A bound from hypervirial identities for a quartic-plus-sextic potential in two dimensions

(a) A particle in two dimensions has H = −∇² + V with V = r⁶/4 − r⁴/4 (ħ²/2m = 1). E₀ is its lowest energy with angular momentum ℓ = 2. Bound E₀ from below using only the relations between the moments of an eigenstate.
(b) As in (a), with V = 4r⁶ − r⁴/4.

Bounds are rounded outwards (lower ones down, upper ones up). Gaps and percentages come from the rounded numbers as printed.

(a) Writing ψ = r²e^(2iθ)f(r) makes f a radial function in 6 dimensions, with ∇²f = f″ + 5f′/r and weight r⁵.

In an eigenstate the commutator of H with rⁿ⁺¹ d/dr averages to zero. Eliminating f′² by the equation of motion leaves E⟨rⁿ⟩ = ⟨rⁿV + rⁿ⁺¹V′/(2n + 2)⟩ − (n(n − 4)(n + 4)/(4(n + 1)))⟨rⁿ⁻²⟩. A combination of these reads E⟨w⟩ = ⟨wU⟩, and if its weight w(r) is positive then E ≥ inf U.

Here
  n = 2: E⟨r²⟩ = ⟨r⁸/2 − 5r⁶/12 + 2⟩
The weight w = r² gives wU = r⁸/2 − 5r⁶/12 + 2, and
  r²(U − 15/8) = r⁸/2 − 5r⁶/12 − 15r²/8 + 2 = (r² − 5/4)²(r⁴/2 + 5r²/6 + 61/48) + r⁴/32 + 11/768 ≥ 0
so E₀ ≥ 15/8 = 1.875.

Add
  n = 4: E⟨r⁴⟩ = ⟨2r¹⁰/5 − 7r⁸/20⟩
  n = 6: E⟨r⁶⟩ = ⟨5r¹²/14 − 9r¹⁰/28 − 30r⁴/7⟩
The weight w = r⁶ − 11r⁴/2 + 8r² = r²(r² − 11/4)² + 7r²/16 gives wU = 5r¹²/14 − 353r¹⁰/140 + 237r⁸/40 − 10r⁶/3 − 30r⁴/7 + 16, and
  r²(2r⁴ − 11r² + 16)(U − 16/5) = 5r¹²/7 − 353r¹⁰/70 + 237r⁸/20 − 196r⁶/15 + 932r⁴/35 − 256r²/5 + 32 = (r² − 4/3)²[(r² − 3)²(5r⁴/7 + 17r²/15 + 2) + r⁶/70 + 21r⁴/40] + 7r⁸/120 + 52r⁶/945 ≥ 0
so E₀ ≥ 16/5 = 3.2.

Upper bound. The mean energy of any trial state is at least E₀. The state f = e^(−ar²/2) has ⟨rⁿ⁺²⟩/⟨rⁿ⟩ = (n + 6)/(2a), and kinetic energy 3a. So ⟨H⟩ = 3a + 15/a³ − 3/a², which has a minimum near a = 1.83, and a = 2 gives E₀ ≤ 6 + 15/8 − 3/4 = 57/8 = 7.125.

A more flexible state does better. Take f = (1 + 3r²/2)φ with φ = e^(−5r²/4), so that f′/φ = r/2 − 15r³/4. Averaging over the normalized φ², ⟨rⁿ⁺²⟩/⟨rⁿ⟩ = (n + 6)/5, so ⟨r²⟩ = 6/5, ⟨r⁴⟩ = 48/25, ⟨r⁶⟩ = 96/25, ⟨r⁸⟩ = 1152/125 and ⟨r¹⁰⟩ = 16128/625. Then
  norm = ⟨9r⁴/4 + 3r² + 1⟩ = 108/25 + 18/5 + 1 = 223/25
  kinetic = ⟨225r⁶/16 − 15r⁴/4 + r²/4⟩ = 54 − 36/5 + 3/10 = 471/10
  potential = ⟨9r¹⁰/16 + 3r⁸/16 − r⁶/2 − r⁴/4⟩ = 9072/625 + 216/125 − 48/25 − 12/25 = 8652/625
and E₀ ≤ (471/10 + 8652/625)/(223/25) = 76179/11150 < 6.833.

So 3.200 ≤ E₀ ≤ 6.833, a gap of 53% of the height above the bottom of the well (6.82). Numerically (uncertified) E₀ ≈ 6.7789. On the same scale the lower bounds 1.875 and 3.200 miss it by 72% and 52%, and the upper bounds 7.125 and 6.833 by 5.1% and 0.79%.

(b) Here
  n = 2: E⟨r²⟩ = ⟨8r⁸ − 5r⁶/12 + 2⟩
The weight w = r² gives wU = 8r⁸ − 5r⁶/12 + 2, and
  r²(U − 14/3) = 8r⁸ − 5r⁶/12 − 14r²/3 + 2 = (r² − 1/2)²(8r⁴ + 91r²/12 + 19/12) + 4(r² − 5/8)² + r²/48 + 1/24 ≥ 0
so E₀ ≥ 14/3 > 4.66.

Add
  n = 4: E⟨r⁴⟩ = ⟨32r¹⁰/5 − 7r⁸/20⟩
  n = 6: E⟨r⁶⟩ = ⟨40r¹²/7 − 9r¹⁰/28 − 30r⁴/7⟩
The weight w = r⁶ − 5r⁴/2 + 7r²/4 = r²(r² − 5/4)² + 3r²/16 gives wU = 40r¹²/7 − 457r¹⁰/28 + 119r⁸/8 − 35r⁶/48 − 30r⁴/7 + 7/2, and
  r²(4r⁴ − 10r² + 7)(U − 7) = 160r¹²/7 − 457r¹⁰/7 + 119r⁸/2 − 371r⁶/12 + 370r⁴/7 − 49r² + 14 = (r² − 2/3)²[(r² − 5/4)²(160r⁴/7 + 2772r²/125 + 504/25) + 59r⁶/375 + 517r⁴/1400] + 17r⁸/8 + 260r⁶/189 ≥ 0
so E₀ ≥ 7.

Upper bound. The state f = e^(−ar²/2) has ⟨rⁿ⁺²⟩/⟨rⁿ⟩ = (n + 6)/(2a), and kinetic energy 3a. So ⟨H⟩ = 3a + 240/a³ − 3/a², which has a minimum near a = 3.90, and a = 4 gives E₀ ≤ 12 + 15/4 − 3/16 = 249/16 < 15.57.

A more flexible state does better. Take f = (1 + 2r²)φ with φ = e^(−5r²/2), so that f′/φ = −10r³ − r. Averaging over the normalized φ², ⟨rⁿ⁺²⟩/⟨rⁿ⟩ = (n + 6)/10, so ⟨r²⟩ = 3/5, ⟨r⁴⟩ = 12/25, ⟨r⁶⟩ = 12/25, ⟨r⁸⟩ = 72/125 and ⟨r¹⁰⟩ = 504/625. Then
  norm = ⟨4r⁴ + 4r² + 1⟩ = 48/25 + 12/5 + 1 = 133/25
  kinetic = ⟨100r⁶ + 20r⁴ + r²⟩ = 48 + 48/5 + 3/5 = 291/5
  potential = ⟨16r¹⁰ + 15r⁸ + 3r⁶ − r⁴/4⟩ = 8064/625 + 216/25 + 36/25 − 3/25 = 14289/625
and E₀ ≤ (291/5 + 14289/625)/(133/25) = 50664/3325 < 15.24.

So 7.00 ≤ E₀ ≤ 15.24, a gap of 55% of the height above the bottom of the well (15.1). Numerically (uncertified) E₀ ≈ 15.101. On the same scale the lower bounds 4.66 and 7.00 miss it by 69% and 54%, and the upper bounds 15.57 and 15.24 by 3.1% and 0.92%.